Whole electrons as constraints: ClBF⁺ as the B–F bond stretches, (6e, 6o)

The model geometry is linear, with these bond lengths in Å: B–F 1.23; B–Cl 1.61. From there B–F is set to r = 1.23, 2.5, 3.1 and 3.9 Å, the pieces moving rigidly. At each point H is the Coulomb Hamiltonian of 6 electrons in the 6 active orbitals of a ¹A₁ CASSCF/cc-pVDZ solution, with 12 inner orbitals (8 a₁, 2 b₁, 2 b₂) kept full. This finite model is defined by its integrals in double precision, and its lower bounds say nothing about the continuum.

The active orbitals are rotated to diagonalize their Löwdin population on one side of the bond, A (F), assigned to A if that exceeds ½, and made natural within each side. At 3.9 Å, A has orbitals 1, 2, 3, 4 and 5 of these (C2v labels), where outer means beyond the valence shells:
1 (b₁): F 2pπ
2 (b₂): F 2pπ
3 (a₁): F 2pσ
4 (b₁): outer F pπ
5 (b₂): outer F pπ
6 (a₁): σ on B; B 2s 55%, B 2p 42%

E(r) is H's lowest singlet eigenvalue, in millihartree (mEh) from −583.484 hartree, and the stretching energy is E(3.9 Å) − E(1.23 Å). Do the density-matrix lower bounds share out fractions of an electron, and what does it buy to forbid that?

Energy bounds are rounded outwards (lower ones down, upper ones up). The gaps and percentages that follow come from the printed numbers.

⟨H⟩ is linear in the one- and two-electron density matrices (the moments), so its minimum under conditions that every state obeys is a lower bound, here certified in interval arithmetic. The minimizing moments are called the optimum. With annihilators a, occupations n = a†a and their total N, ⟨B†B⟩ ≥ 0 for any linear combination B of monomials aa (D), a†a† (Q) or a†a (G). For aaa (T1) or a†aa (T2), the three-electron terms cancel in ⟨B†B + BB†⟩ ≥ 0. The moments are spin-invariant, and obey the sum rules ⟨X(N − 6)⟩ = ⟨XS_z⟩ = 0 for X = 1 or a†a.

A count K, meaning a sum of occupations with integer coefficients, has integer eigenvalues, so ⟨(K − j)(K − j − 1)⟩ ≥ 0 for every whole j. This cut is linear in the moments. It says that if ⟨K⟩ has the fractional part f, then K's variance is at least f(1 − f), where G only asks for 0.

Full CI gives a numerically exact trial state Ψ, and a stretching energy of 264.793 mEh. Each lower bound below is followed by its gap to the trial energy, as a share of that. N_A counts the active electrons on A, and is listed by its mean and variance (rounded and uncertified).
r | E ≤ | N_A in Ψ | E ≥ by DQG | its N_A | E ≥ by DQG+T1+T2 | its N_A
1.23 Å | 0.453 | 4.176, 0.805 | −1.368 (0.69%) | 4.174, 0.796 | 0.190 (0.099%) | 4.176, 0.803
2.5 Å | 248.352 | 5.012, 0.069 | 244.21 (1.6%) | 5.009, 0.070 | 248.255 (0.037%) | 5.012, 0.069
3.1 Å | 263.432 | 4.997, 0.009 | 260.23 (1.2%) | 4.996, 0.010 | 263.368 (0.024%) | 4.997, 0.009
3.9 Å | 265.246 | 5.000, 0.001 | 262.39 (1.1%) | 4.999, 0.001 | 265.172 (0.028%) | 5.000, 0.001
At 3.9 Å neither optimum clearly breaks the cut for N_A, but other counts can still be too sharp. (A's number of orbitals is 5 at 3.9 Å but 3 at 1.23 Å, which shifts N_A between rows by itself.)

At 3.9 Å, Ψ has the leading weights |221001⟩ 0.989, |111111⟩ 0.0048, |021201⟩ 0.0026, |201021⟩ 0.0026 (digits are occupations), and the mean occupations 1.99, 1.99, 1.00, 0.01, 0.01, 1.00. The DQG optimum has 1.98, 1.98, 1.02, 0.01, 0.01, 1.00. A search over coefficients 0 and ±1 now adds, one at a time, cuts that are violated by over 0.001 (n with no arrow counts both spins). Each line describes the optimum under the cuts above it, only the first few are shown, and a sum marked ≈ was taken before rounding. From DQG, each line's cut is the best of up to six tried.

From DQG, where E ≥ 262.39:
K = n₁ + n₂ + n₃ + n₄↑ + n₅↑ − n₆ has the mean 3.9864 and the variance 0.0077, below 0.9864×0.0136 = 0.0134 (in Ψ, 3.9888 and 0.0144). Imposing ⟨(K − 3)(K − 4)⟩ ≥ 0 gives E ≥ 262.49, with 3.5% of the gap closed.
K = n₁ + n₃↑ + n₄ has the mean 2.4997 and the variance 0.2483, below 0.4997×0.5003 = 0.2500 (in Ψ, 2.4998 and 0.2503). Imposing ⟨(K − 2)(K − 3)⟩ ≥ 0 gives E ≥ 262.51, with 4.2% of the gap closed so far.
K = n₆ − n₂↓ has the mean 0.0109 and the variance 0.0097, below 0.0109×0.9891 = 0.0108 (in Ψ, 0.0056 and 0.0057). Imposing ⟨K(K − 1)⟩ ≥ 0 gives E ≥ 262.54, with 5.3% of the gap closed so far.
K = n₄↑ + n₆ has the mean 1.0064 and the variance 0.0049, below 0.0064×0.9936 = 0.0064 (in Ψ, 1.0056 and 0.0057). Imposing ⟨(K − 1)(K − 2)⟩ ≥ 0 gives E ≥ 262.61, with 7.7% of the gap closed so far.

At 2.5 Å, the orbitals are 1 [F 2pπ, b₁], 2 [F 2pπ, b₂], 3 [F 2pσ, a₁], 4 [outer F pπ, b₁], 5 [outer F pπ, b₂] and 6 [σ on B, a₁], with the first 5 on A. Ψ has the leading weights |221001⟩ 0.921, |222000⟩ 0.039, |220002⟩ 0.027, |111111⟩ 0.0046, and the mean occupations 1.99, 1.99, 1.01, 0.01, 0.01, 0.99. The DQG optimum has 1.98, 1.98, 1.03, 0.01, 0.01, 0.99.

From DQG, where E ≥ 244.21:
K = n₁ + n₄ − n₅↓ has the mean 1.9855 and the variance 0.0132, below 0.9855×0.0145 = 0.0143 (in Ψ, 1.9937 and 0.0073). Imposing ⟨(K − 1)(K − 2)⟩ ≥ 0 gives E ≥ 244.22, with 0.2% of the gap closed.
K = n₂ + n₅ − n₄↓ has the mean 1.9857 and the variance 0.0131, below 0.9857×0.0143 = 0.0141 (in Ψ, 1.9937 and 0.0073). Imposing ⟨(K − 1)(K − 2)⟩ ≥ 0 gains next to nothing.

The lower bounds after a few rounds of such cuts, with the share of each gap that the cut for N_A alone closes, and that all of them close (– if the search found none violated by over 0.001 at the start, or there was no gap):
r | DQG and cuts | N_A alone | all cuts | DQG+T1+T2 and cuts | N_A alone | all cuts
1.23 Å | −1.368 (0.69%) | – | – | 0.190 (0.099%) | – | –
2.5 Å | 244.22 (1.6%) | – | 0.2% | 248.255 (0.037%) | – | –
3.1 Å | 260.23 (1.2%) | – | – | 263.368 (0.024%) | – | –
3.9 Å | 262.61 (1.0%) | – | 7.7% | 265.172 (0.028%) | – | –

At 3.9 Å, DQG with cuts (2.0 s, the whole search included) is still looser than DQG+T1+T2 without (0.4 s). In this orbital space the stretching energy is at least 262.39 − 0.453 = 261.937 mEh by DQG, and at least 265.172 − 0.453 = 264.719 by DQG+T1+T2.